Ground-state phase diagram of the Ising model on the edge-centred cubic lattice

The infinite edge-centred cubic lattice consists of the integer points (x, y, z) with no odd coordinate (type A) or one (type B), with metric R² = x² + y² + z². Each site has a spin σ = ±1, and H = Σ J σᵢσⱼ, counting each pair once, with couplings labelled by symmetry class.

class | R² | example | pairs per site
1 | 1 | (0,0,0) to (1,0,0), A–B | 3/2
2 | 2 | (1,0,0) to (0,1,0), B–B | 3
3′ | 4 | (0,0,0) to (2,0,0), A–A | 3/4
3″ | 4 | (−1,0,0) to (1,0,0), B–B, a site at its midpoint | 3/4

Bound the ground-state energy per site, E₀, for all real J₁, J₂, J₃′ and J₃″.

With spatial averages C = ⟨σᵢσⱼ⟩, the energy per site is E = (3/2)J₁C₁ + 3J₂C₂ + (3/4)J₃′C₃′ + (3/4)J₃″C₃″. An inequality that holds in every state of a small cluster can be averaged over all the cluster's symmetry images. That makes it a linear constraint on these moments in any configuration, periodic or not. Below, a, b, c, … are the values on a cluster's sites, in order, and brackets give the classes of their pairs.

On the straight row a (−1,0,0), b (0,0,0), c (1,0,0) [ab, bc in class 1; ac in 3″], ⟨(a−b+c)²⟩ = 3 − 4C₁ + 2C₃″ ≥ 1, as the sum is odd, so L₁ = 1 − 2C₁ + C₃″ ≥ 0.
On the straight row a (0,0,0), b (1,0,0), c (2,0,0) [ab, bc in 1; ac in 3′], (a−b+c)² ≥ 1 gives L₂ = 1 − 2C₁ + C₃′ ≥ 0.
On (0,0,0), (1,0,0), (0,1,0) [ab, ac in 1; bc in 2], (b+c−a)² ≥ 1 gives L₃ = 1 − 2C₁ + C₂ ≥ 0.
On (−1,0,0), (1,0,0), (0,1,0) [ac, bc in 2; ab in 3″], (a+b−c)² ≥ 1 gives L₄ = 1 − 2C₂ + C₃″ ≥ 0.
On (1,0,0), (0,1,0), (0,0,1) [all pairs in class 2], (a+b+c)² ≥ 1 gives L₅ = 1 + 3C₂ ≥ 0.
On the sites of L₁, (a+b+c)² ≥ 1 gives L₆ = 1 + 2C₁ + C₃″ ≥ 0.
On the sites of L₂, (a+b+c)² ≥ 1 gives L₇ = 1 + 2C₁ + C₃′ ≥ 0.
On the sites of L₃, (a+b+c)² ≥ 1 gives L₈ = 1 + 2C₁ + C₂ ≥ 0.
On the centred octahedron a (0,0,−1), b (0,−1,0), c (−1,0,0), d (0,0,0), e (1,0,0), f (0,1,0), g (0,0,1) [ad, bd, cd, de, df, dg in 1; ab, ac, ae, af, bc, be, bg, cf, cg, ef, eg, fg in 2; ag, bf, ce in 3″], ⟨(a+b+c−d+e+f+g)²⟩ = 7 − 12C₁ + 24C₂ + 6C₃″ ≥ 1, so L₉ = 1 − 2C₁ + 4C₂ + C₃″ ≥ 0.
On the sites of L₉, ⟨(a+b+c+d+e+f+g)²⟩ = 7 + 12C₁ + 24C₂ + 6C₃″ ≥ 1, so L₁₀ = 1 + 2C₁ + 4C₂ + C₃″ ≥ 0.
On the sites of L₉, ⟨(a+b+c−3d+e+f+g)²⟩ = 15 − 36C₁ + 24C₂ + 6C₃″ ≥ 1, so L₁₁ = 7 − 18C₁ + 12C₂ + 3C₃″ ≥ 0.
On the sites of L₉, ⟨(a+b+c+3d+e+f+g)²⟩ = 15 + 36C₁ + 24C₂ + 6C₃″ ≥ 1, so L₁₂ = 7 + 18C₁ + 12C₂ + 3C₃″ ≥ 0.

These, with the obvious 1 − C₃′ ≥ 0 and 1 − C₃″ ≥ 0, enclose a polytope with 20 vertices. As E is linear, its least value at a vertex bounds E₀ from below.

vertex | k with Lₖ = 0 | C₁ | C₂ | C₃′ | C₃″ | E
I | 1, 2, 3, 4 | 1 | 1 | 1 | 1 | (6J₁ + 12J₂ + 3J₃′ + 3J₃″)/4
II | 3, 5, 9, 11 | 1/3 | −1/3 | 1 | 1 | (2J₁ − 4J₂ + 3J₃′ + 3J₃″)/4
III | 5, 8, 10, 12 | −1/3 | −1/3 | 1 | 1 | (3J₃′ + 3J₃″ − 2J₁ − 4J₂)/4
IV | 4, 6, 7, 8 | −1 | 1 | 1 | 1 | (12J₂ + 3J₃′ + 3J₃″ − 6J₁)/4
V | 1, 3, 11 | 2/3 | 1/3 | 1 | 1/3 | (4J₁ + 4J₂ + 3J₃′ + J₃″)/4
VI | 1, 2, 3, 11 | 2/3 | 1/3 | 1/3 | 1/3 | (4J₁ + 4J₂ + J₃′ + J₃″)/4
VII | 1, 9, 11 | 1/3 | 0 | 1 | −1/3 | (2J₁ + 3J₃′ − J₃″)/4
VIII | 1, 2, 9, 11 | 1/3 | 0 | −1/3 | −1/3 | (2J₁ − J₃′ − J₃″)/4
IX | 2, 3, 5, 9, 11 | 1/3 | −1/3 | −1/3 | 1 | (2J₁ − 4J₂ − J₃′ + 3J₃″)/4
X | 2, 4, 7 | 0 | 1 | −1 | 1 | (12J₂ − 3J₃′ + 3J₃″)/4
XI | 1, 4, 6, 9, 10 | 0 | 0 | 1 | −1 | (3J₃′ − 3J₃″)/4
XII | 1, 2, 4, 6, 7, 9, 10 | 0 | 0 | −1 | −1 | (−3J₃′ − 3J₃″)/4
XIII | 5, 9, 10 | 0 | −1/3 | 1 | 1/3 | (3J₃′ + J₃″ − 4J₂)/4
XIV | 2, 5, 7 | 0 | −1/3 | −1 | 1 | (3J₃″ − 4J₂ − 3J₃′)/4
XV | 2, 5, 7, 9, 10 | 0 | −1/3 | −1 | 1/3 | (J₃″ − 4J₂ − 3J₃′)/4
XVI | 6, 10, 12 | −1/3 | 0 | 1 | −1/3 | (3J₃′ − 2J₁ − J₃″)/4
XVII | 6, 7, 10, 12 | −1/3 | 0 | −1/3 | −1/3 | (−2J₁ − J₃′ − J₃″)/4
XVIII | 5, 7, 8, 10, 12 | −1/3 | −1/3 | −1/3 | 1 | (3J₃″ − 2J₁ − 4J₂ − J₃′)/4
XIX | 6, 8, 12 | −2/3 | 1/3 | 1 | 1/3 | (4J₂ + 3J₃′ + J₃″ − 4J₁)/4
XX | 6, 7, 8, 12 | −2/3 | 1/3 | 1/3 | 1/3 | (4J₂ + J₃′ + J₃″ − 4J₁)/4

Periodic structures realize these:
I: σ = +1 everywhere.
II: σ = −1 only where z ≡ 1 mod 2 (4-site cell).
III: σ = −1 only where y + z ≡ 0 mod 2 (4-site cell).
IV: σ = +1 on type A and σ = −1 on type B.
V: σ = +1 only at (0,0,1), with periods (2,2,0), (2,0,2), (0,2,2) (8-site cell).
VI: σ = −1 only where z ≡ 0, 1 mod 4 (8-site cell).
VII: σ = +1 only at (1,0,0), (0,1,0), with periods (2,2,0), (2,0,2), (0,2,2) (8-site cell).
VIII: σ = −1 only where y + z ≡ 0, 3 mod 4 (8-site cell).
IX: σ = −1 only at (0,0,0), (1,0,0), (0,0,1), (0,0,3), with periods (2,0,0), (0,2,2), (0,2,−2) (8-site cell).
X: σ = +1 only where x + y + z ≡ 0 mod 4 (8-site cell).
XI: σ = −1 only where x − y + z ≡ 1 mod 4 (8-site cell).
XII: σ = −1 only where x − y − z ≡ 0, 1 mod 4 (8-site cell).
XIII: σ = −1 only at (1,0,0), (0,1,0), (1,0,2), with periods (2,2,0), (2,0,2), (0,2,2) (8-site cell).
XIV: σ = +1 only at (0,0,0), (1,0,0), (1,0,2), with periods (2,2,0), (2,0,2), (0,2,2) (8-site cell).
XV: σ = −1 only at (0,0,0), (1,0,0), (1,0,2), (0,1,2), with periods (2,2,0), (2,0,2), (0,2,2) (8-site cell).
XVI: σ = −1 only at (0,0,0), (1,0,0), (0,1,0), (0,0,2), with periods (2,2,0), (2,0,2), (0,2,2) (8-site cell).
XVII: σ = −1 only where 2x + y − z ≡ 0, 3 mod 4 (8-site cell).
XVIII: σ = −1 only at (0,0,0), (0,0,1), (1,0,2), (0,0,3), with periods (2,0,0), (0,2,2), (0,2,−2) (8-site cell).
XIX: σ = +1 only at (0,0,0), (0,1,0), (0,0,2), with periods (2,2,0), (2,0,2), (0,2,2) (8-site cell).
XX: σ = −1 only where 2x + 2y + z ≡ 0, 3 mod 4 (8-site cell).

As all 20 are realized, the bound is always exact. A realized vertex is a ground state wherever no adjacent vertex (in brackets) is lower, for example:
XVIII: J₃′ ≥ 0 (III), 4J₂ + J₃′ ≥ J₁ (IV), J₁ ≥ J₃′ (XIV), J₁ ≥ J₃′ + J₃″ (XV), J₂ ≥ J₃″ (XVII), 4J₂ + J₃′ ≥ J₁ + J₃″ (XX).
XIX: J₁ + J₃″ ≥ 4J₂ (III), 4J₂ + J₃″ ≥ J₁ (IV), J₁ ≥ 2J₂ + J₃″ (XVI), J₃′ ≤ 0 (XX).
XX: 4J₂ + J₃′ + J₃″ ≥ J₁ (IV), J₁ ≥ 2J₂ + J₃′ + J₃″ (XVII), J₁ + J₃″ ≥ 4J₂ + J₃′ (XVIII), J₃′ ≥ 0 (XIX).

The last table starts from the box in which each moment has its own range, and admits the Lₖ by cluster size. It counts the region's vertices and those that a structure realizes. The searches whose results were kept took 0.7 s.

inequalities | vertices | realized | relative volume
none | 16 | 2 | 8.05
up to 3 sites | 16 | 10 | 1.15
up to 7 sites | 20 | 20 | 1.00